Band bottom of a base-centred orthorhombic array of quantum dots with space group Cmcm

A particle in the infinite continuum has H = −∇²/(4π²) + V. The cell is spanned by perpendicular vectors of lengths 1, 0.8 and 1.25, with the extra translation (1/2, 1/2, 0). With centres in fractional coordinates, V = −0.4 in balls of radius 0.21 centred at (0, 0.45, 3/4) and (0, 0.55, 1/4); and V = 0 elsewhere. Bound its least energy E₀.

Bounds are rounded outwards (lower ones down, upper ones up), and each term in a sum's upper bound is rounded up. Percentage widths come from the printed numbers.

The balls fill f = 4×(4π/3)×0.21³ ≈ 0.15517 of the cell. So ⟨V⟩ ≈ −0.062068, its variance is σ² ≈ 0.020975, and −0.4 ≤ E₀ ≤ −0.06206. Wave vectors are listed in the reciprocal basis, so exp(2πi G·r) is periodic for integers G = (h, j, l) with h + j even, and |G|² = h² + 1.5625j² + 0.64l². The ground state is periodic, and every wave but the constant has kinetic energy t = |G|² ≥ 0.64. Temple's bound is ⟨V⟩ − σ²/(0.64 − 0.4 − ⟨V⟩) ≥ −0.1316. Capping all those t at 0.64 lowers H to 0.64 + V minus 0.64 times the projector on the constant. So E is a lower bound if 0.64 + V − E is positive, with harmonic mean at least 0.64. At E = −0.11265 that mean is 1/(0.15517/0.35265 + 0.84483/0.75265) ≈ 0.640006.

The Fourier coefficients are V(G) = V f F S, where F = 3(sin x − x cos x)/x³ at x = 2π|G| × radius, and S is the mean of exp(−2πi G·r) over the centres. Let w sum |V(G)|² over a set of equivalent G, so that by Parseval the w total σ². Among the first shells, it vanishes for (0, 0, 1), (2, 0, 1) and (0, 0, 3). Off the constant, H ≥ t − 0.4, so by the Schur complement any E below 0.24 with Σ w/(t − 0.4 − E) ≤ ⟨V⟩ − E is a lower bound. Try E = −0.0684, with F and w calculated from unrounded values:

G | count | t | x | F | S | w | w/(t − 0.3316) ≤
(0, 0, 2) | 2 | 2.56 | 2.11 | 0.620 | −1 | 0.002959 | 0.001328
(1, 1, 0) | 4 | 2.5625 | 2.11 | 0.619 | −0.951 | 0.005347 | 0.002397
(1, 1, 1) | 8 | 3.2025 | 2.36 | 0.543 | 0.309 | 0.000867 | 0.000302
(2, 0, 0) | 2 | 4 | 2.64 | 0.456 | 1 | 0.0016031 | 0.000438
(1, 1, 2) | 8 | 5.1225 | 2.99 | 0.350 | 0.951 | 0.003410 | 0.000712

The remaining 0.00679, or 32% of σ², has t ≥ 6.25 and adds at most 0.001148. The total, 0.006325, is under ⟨V⟩ − E ≥ 0.006332, so E₀ ≥ −0.0684, which beats −0.11265.

In real space, cut out a ball of radius 0.315 around each dot, with a free (Neumann) wall, which can only lower the energy. These don't overlap, and H ≥ 0 between them. At E = −0.12358 the radial solution sin(qr)/r has q ≈ 3.3034, no node, and u′/u ≈ −0.7896 at r = 0.21. The outer solution, with decay rate 2.2088 and no slope at the wall, has the lower value −0.7898 there. Joined, they make a positive u with Hu ≥ Eu, so E₀ ≥ −0.12358, which is no better than −0.0684.

Now keep all waves below t = Λ, and write [g] for a function's matrix in them. Schur's bound subtracts ([V²] − [V]²)/(Λ − 0.4 − E) from [V]. Capping the kinetic energy at Λ replaces [V] by [1/(Λ + V − E)]⁻¹ − Λ + E, since a positive g is at least [1/g]⁻¹. Either way, E is a lower bound if t plus that matrix has no eigenvalue below E.

waves | Λ | Ritz (upper) | Schur | capped | width/(⟨V⟩ − E₀) | time
1 | 0.640 | −0.062 | −0.121 | −0.113 | 963% | 3 ms
17 | 4 | −0.0657 | −0.0693 | −0.0692 | 66% | 4 ms
43 | 8.32 | −0.06720 | −0.06794 | −0.06792 | 14% | 6 ms
157 | 17.6 | −0.06726 | −0.06756 | −0.06756 | 5.7% | 29 ms
399 | 33.3 | −0.06734 | −0.06745 | −0.06745 | 2.1% | 0.2 s
979 | 61.6 | −0.067362 | −0.067402 | −0.067402 | 0.76% | 2.5 s

So −0.067402 ≤ E₀ ≤ −0.067362. The table's percentages take ⟨V⟩ − E₀ as 0.005294. From 157 waves on, the width falls about as Λ^−1.6. The Ritz state has kinetic energy 0.0057, and 18% of its weight in the balls, which fill 16%.

Second-order perturbation theory has Σw/t ≈ 0.001156 + 0.002087 + 0.000271 + 0.000401 + 0.000666, plus at most 0.001087. Its energy, in [−0.06774, −0.06664], isn't placed on either side of E₀ by these bounds.

At other strengths:

V scaled by | ⟨V⟩ | capped, one wave | E₀ from 399 waves
−1 | 0.06207 | 0.03971 | [0.057375, 0.057461]
0.25 | −0.01552 | −0.01781 | [−0.015836, −0.015830]
1 | −0.06207 | −0.11265 | [−0.06745, −0.06734]
4 | −0.24827 | −1.10394 | [−0.3542, −0.3521]